Sums of squares for a spin-½ chain with XYY, XZ and ZX terms

Each site n ∈ ℤ has a spin ½, with Pauli matrices Xₙ, Yₙ, Zₙ, and

H = Σₙ [XₙYₙ₊₁Yₙ₊₂ − 0.5 XₙZₙ₊₁ − ZₙXₙ₊₁].

Bound the ground-state energy per site, e, by writing H as a constant plus squares.

Bounds are rounded outwards (lower ones down, upper ones up). Gaps come from the printed numbers.

Term by term, e ≥ −2.5. Anticommuting terms do better, with a term shared among its translates where that helps: (0.5X₁Y₂Y₃ − 0.5X₁Z₂ + 0.5X₂Y₃Y₄)² = 0.75 and (−0.5Z₁X₂ − 0.5Z₂X₃)² = 0.5, so e ≥ −√0.75 − √0.5 ≥ −1.574.

A square A†A has a nonnegative mean, and a Pauli string's lies in [−1, 1]. Write ≃ for equality once summed over translates.
A = 11 + 2X₃ − Z₃ − 7Z₂X₃ − 8Z₃X₄ + 3X₁Y₂Y₃ − X₂Y₃Y₄ has A†A = 249 − 28Z₂ + 44X₃ − 22Z₃ + 16X₄ − 154Z₂X₃ − 176Z₃X₄ − 42X₁X₂Z₃ + 66X₁Y₂Y₃ + 16X₂X₃Z₄ − 22X₂Y₃Y₄ − 14Y₂Z₃Y₄ ≃ 249 + 60X₁ − 50Z₁ − 330Z₁X₂ − 26X₁X₂Z₃ + 44X₁Y₂Y₃ − 14Y₁Z₂Y₃.
B = 8 − 7X₂ + 3Z₃ − 4iX₁Y₂ − 2Y₂Y₃ − 5X₃Z₄ − 6Z₃X₄ + 4X₁Y₂Y₃ has B†B = 219 − 16X₁ − 112X₂ + 48Z₃ − 36X₄ − 56X₁Z₂ − 42X₂Z₃ − 32Y₂Y₃ − 80X₃Z₄ + 60Y₃Y₄ − 96Z₃X₄ + 64X₁Y₂Y₃ + 70X₂X₃Z₄ + 84X₂Z₃X₄ ≃ 219 − 164X₁ + 48Z₁ − 178X₁Z₂ + 28Y₁Y₂ − 96Z₁X₂ + 70X₁X₂Z₃ + 64X₁Y₂Y₃ + 84X₁Z₂X₃.
C = 7 + X₃ + Z₃ − X₂Z₃ − Y₂Y₃ − 2X₃Z₄ − Z₃X₄ + 3X₁Y₂Y₃ + 2X₂Y₃Y₄ + 3X₃Y₄Y₅ has C†C = 80 − 6X₁ − 2X₂ + 14X₃ + 14Z₃ − 2X₄ − 4Z₄ − 14X₂Z₃ − 14Y₂Y₃ + 2Z₂X₃ − 28X₃Z₄ + 4Y₃Y₄ − 14Z₃X₄ + 6Y₄Y₅ + 2X₂X₄ + 42X₁Y₂Y₃ − 6X₁Z₂X₃ − 4X₂X₃Z₄ + 28X₂Y₃Y₄ − 8X₂Z₃X₄ + 42X₃Y₄Y₅ + 6Y₃Z₄Y₅ ≃ 80 + 4X₁ + 10Z₁ − 42X₁Z₂ − 4Y₁Y₂ − 12Z₁X₂ + 2X₁X₃ − 4X₁X₂Z₃ + 112X₁Y₂Y₃ − 14X₁Z₂X₃ + 6Y₁Z₂Y₃.
The summand of H is then ≃ 0.00245 A†A + 0.00108 B†B + 0.0073 C†C − 1.43057 + 0.00092 X₁ − 0.00234 Z₁ − 0.00116 X₁Z₂ − 0.00104 Y₁Y₂ − 0.00022 Z₁X₂ − 0.0146 X₁X₃ + 0.0173 X₁X₂Z₃ + 0.00548 X₁Y₂Y₃ + 0.01148 X₁Z₂X₃ − 0.0095 Y₁Z₂Y₃, so e ≥ −1.49461, after subtracting the sizes of the leftover strings.

Matrix-product states of bond dimension χ give e ≤ −1.292 (χ = 2), −1.315 (χ = 4) and −1.316 (χ = 8 to 32). From its unrounded means, the best has ⟨A†A⟩ = 27, ⟨B†B⟩ = 27 and ⟨C†C⟩ = 5.8. With their weights these contribute 0.066 + 0.029 + 0.042 = 0.137 to its excess of about 0.179 over −1.49461, and the leftover strings the rest. The best product state found has −0.750, which puts the correlation energy at about 0.566. Gaps to −1.316 below are fractions of that.

A semidefinite program finds the best squares built from all strings, of limited length, in a window of sites, with leftover terms of H bounded by their size:

most factors | most sites spanned | window | strings | e ≥ | gap | time
1 | 1 | 4 | 13 | −2.5 | 209% | 0.02 s
1 | 1 | 12 | 37 | −2.5 | 209% | 0.03 s
2 | 2 | 4 | 40 | −1.459 | 25% | 0.03 s
2 | 2 | 10 | 112 | −1.416 | 18% | 0.4 s
2 | 3 | 6 | 100 | −1.356 | 7.1% | 0.2 s
3 | 3 | 4 | 112 | −1.394 | 14% | 0.2 s
3 | 3 | 6 | 208 | −1.327 | 1.9% | 2 s
2 | 3 | 10 | 184 | −1.347 | 5.5% | 2 s

So −1.327 ≤ e ≤ −1.316. The lower bound comes from the row (3, 3, 6), by a separate certificate that is not printed. The row (2, 3, 6) falls from −1.356 to −1.390 when the squares may not use XₙYₙ₊₁ anywhere, −1.385 without Yₙ, −1.376 without XₙXₙ₊₁, −1.370 without Xₙ, −1.368 without Zₙ, −1.363 without XₙZₙ₊₁, −1.361 without ZₙYₙ₊₁ and −1.360 without YₙZₙ₊₁. Other strings, which it uses no more than these, were not tested.

uncertified mean | best row's optimum | trial state
XₙYₙ₊₁Yₙ₊₂ | −0.454 | −0.433
XₙZₙ₊₁ | 0.550 | 0.575
ZₙXₙ₊₁ | 0.598 | 0.596
Xₙ | −0.426 | −0.467
Zₙ | −0.296 | −0.330
YₙYₙ₊₁ | 0.373 | 0.398
XₙXₙ₊₂ | 0.270 | 0.283
XₙXₙ₊₁Zₙ₊₂ | −0.356 | −0.337
XₙZₙ₊₁Xₙ₊₂ | −0.597 | −0.632